Testing the pair occupations of four fermion modes

Let pᵢ = ⟨nᵢ⟩ and pᵢⱼ = ⟨nᵢnⱼ⟩, in percent. Does any state, with any mixture of particle numbers, have these values?
  (a) p₁ = 65, p₂ = 35, p₃ = 55, p₄ = 55, p₁₂ = 25, p₁₃ = 20, p₁₄ = 30, p₂₃ = 20, p₂₄ = 35, p₃₄ = 30
  (b) p₁ = 80, p₂ = 55, p₃ = 50, p₄ = 50, p₁₂ = 35, p₁₃ = 40, p₁₄ = 40, p₂₃ = 45, p₂₄ = 30, p₃₄ = 20
  (c) p₁ = 65, p₂ = 35, p₃ = 65, p₄ = 45, p₁₂ = 30, p₁₃ = 35, p₁₄ = 40, p₂₃ = 30, p₂₄ = 10, p₃₄ = 30
  (d) p₁ = 35, p₂ = 50, p₃ = 50, p₄ = 45, p₁₂ = 20, p₁₃ = 35, p₁₄ = 0, p₂₃ = 25, p₂₄ = 10, p₃₄ = 15

(a) A two-body density matrix must obey the N-representability conditions D, G and Q. Their diagonal parts say that a pair's four outcomes have nonnegative probabilities, pᵢⱼ, pᵢ − pᵢⱼ, pⱼ − pᵢⱼ and 100 − pᵢ − pⱼ + pᵢⱼ:
modes | both | first only | second only | neither
1 2 | 25 | 40 | 10 | 25
1 3 | 20 | 45 | 35 | 0
1 4 | 30 | 35 | 25 | 10
2 3 | 20 | 15 | 35 | 30
2 4 | 35 | 0 | 20 | 45
3 4 | 30 | 25 | 25 | 20
For three modes, the unknown ⟨nᵢnⱼnₖ⟩ cancels between opposite outcomes. All three agree with probability 100 − pᵢ − pⱼ − pₖ + pᵢⱼ + pᵢₖ + pⱼₖ (the T1 condition), and i alone differs with pᵢ − pᵢⱼ − pᵢₖ + pⱼₖ (T2):
modes | agree | each alone differs
1 2 3 | 10 | 40, 10, 40
1 2 4 | 35 | 45, 5, 15
1 3 4 | 5 | 45, 35, 15
2 3 4 | 40 | 10, 40, 10

All pass. But X = n₁ − n₂ + n₃ + n₄ − 1 is a whole number, so X(X − 1)/2 ≥ 0. As n² = n, its mean in percent would be
  100 − p₁ + 2p₂ − p₃ − p₄ − p₁₂ + p₁₃ + p₁₄ − p₂₃ − p₂₄ + p₃₄ = 100 − 65 + 70 − 55 − 55 − 25 + 20 + 30 − 20 − 35 + 30 = −5,
so no state has these values.

(b) For pairs:
modes | both | first only | second only | neither
1 2 | 35 | 45 | 20 | 0
1 3 | 40 | 40 | 10 | 10
1 4 | 40 | 40 | 10 | 10
2 3 | 45 | 10 | 5 | 40
2 4 | 30 | 25 | 20 | 25
3 4 | 20 | 30 | 30 | 20
For triples:
modes | agree | each alone differs
1 2 3 | 35 | 50, 15, 0
1 2 4 | 20 | 35, 30, 15
1 3 4 | 20 | 20, 30, 30
2 3 4 | 40 | 0, 15, 45

All pass, and a mixture of occupations has these values: 10% 0101, 10% 0110, 20% 1000, 20% 1001, 5% 1010, 15% 1110, 20% 1111.

(c) For pairs:
modes | both | first only | second only | neither
1 2 | 30 | 35 | 5 | 30
1 3 | 35 | 30 | 30 | 5
1 4 | 40 | 25 | 5 | 30
2 3 | 30 | 5 | 35 | 30
2 4 | 10 | 25 | 35 | 30
3 4 | 30 | 35 | 15 | 20
For triples:
modes | agree | each alone differs
1 2 3 | 30 | 30, 10, 30
1 2 4 | 35 | 5, 35, 25
1 3 4 | 30 | 20, 40, 10
2 3 4 | 25 | 25, 15, 35

All pass. But X = n₁ − n₂ + n₃ − n₄ is a whole number, so X(X − 1)/2 ≥ 0. Its mean in percent would be
  p₂ + p₄ − p₁₂ + p₁₃ − p₁₄ − p₂₃ + p₂₄ − p₃₄ = 35 + 45 − 30 + 35 − 40 − 30 + 10 − 30 = −5,
so no state has these values.

(d) For pairs:
modes | both | first only | second only | neither
1 2 | 20 | 15 | 30 | 35
1 3 | 35 | 0 | 15 | 50
1 4 | 0 | 35 | 45 | 20
2 3 | 25 | 25 | 25 | 25
2 4 | 10 | 40 | 35 | 15
3 4 | 15 | 35 | 30 | 20
For triples:
modes | agree | each alone differs
1 2 3 | 45 | 5, 40, 10
1 2 4 | 0 | 25, 20, 55
1 3 4 | 20 | 15, 0, 65
2 3 4 | 5 | 30, 20, 45

All pass, and a mixture of occupations has these values: 25% 0001, 10% 0011, 20% 0100, 5% 0101, 5% 0111, 15% 1010, 20% 1110.